Ground state of 4 logarithmic charges on the interval (−2, 3) beside 3 fixed charges

4 classical unit charges move on the interval (−2, 3), with the pair energy −ln|x − x′|. Each also has the energy U(x) = −ln|x + 2| − (1/2) ln|x| − 5 ln|x − 3|, from a charge 1 fixed at −2, a charge 1/2 fixed at 0 and a charge 5 fixed at 3. Find the lowest energy E₀, and how many charges lie on each side of 0.

Bounds, including the cost of any other n, are rounded outwards (lower ones down, upper ones up). Gaps come from the printed bounds.

With the order fixed, and the number n of charges left of 0, every term is convex, so the energy lies above its tangent plane and a stationary point is that sector's minimum. Following Stieltjes, let y = Π(x − x_i). The force on x_i from the other mobile charges is y″/(2y′), and must equal U′ = −1/(x + 2) − (1/2)/x − 5/(x − 3). So (x³ − x² − 6x)y″ + (13x² + 13x − 6)y′ vanishes at all 4 zeros of y, and is a multiple of y. The leading power fixes the factor as 64x + λ, with λ still free.

Moving 64xy to the left leaves a tridiagonal eigenvalue problem for λ:
1 ↦ −64x
x ↦ −51x² + 13x − 6
x² ↦ −36x³ + 24x² − 24x
x³ ↦ −19x⁴ + 33x³ − 54x²
x⁴ ↦ 40x⁴ − 96x³
The leading minors of λ minus this matrix, by the three-term recursion, are
λ
λ² − 13λ − 384
λ³ − 37λ² − 1296λ + 9216
λ⁴ − 70λ³ − 2019λ² + 77256λ + 442368
λ⁵ − 110λ⁴ − 1043λ³ + 225504λ² − 283968λ − 34504704

The last has 5 real roots. Each gives a y with a different n, as isolating its zeros in interval arithmetic shows, so every sector is covered. Σx and E use the unrounded zeros.
λ | Σx | zeros | n | E, at least
−41.068 | −4.267 | −1.814, −1.4, −0.824, −0.229 | 4 | −24.6617
−11.877 | −2.73 | −1.78, −1.285, −0.575, 0.91 | 3 | −26.127946
14.188 | −1.359 | −1.737, −1.125, 0.336, 1.167 | 2 | −25.5178
51.005 | 0.579 | −1.632, 0.145, 0.663, 1.402 | 1 | −22.4926
97.752 | 3.04 | 0.082, 0.412, 0.94, 1.606 | 0 | −16.1619
Each sector attains its E, so −26.127946 ≤ E₀ ≤ −26.127945, with n = 3. Any other n costs at least 0.61 more. For n = 3, y ≈ x⁴ + 2.730x³ + 0.7370x² − 2.373x − 1.199.

Cluster bounds, for comparison. Averaging over all subsets of m charges, E is 12/(m(m − 1)) times the mean energy of a subset in the weaker field tU, with t = (m − 1)/3. The same equation gives a subset's minimum. The last column is the gap per pair, relative to the unit coupling.
m | t | best positions | minimum | factor | lower bound | gap
2 | 1/3 | −1.621, 0.779 | −4.81259 | 6 | −28.876 | 46%
3 | 2/3 | −1.731, −0.893, 0.871 | −13.57168 | 2 | −27.144 | 17%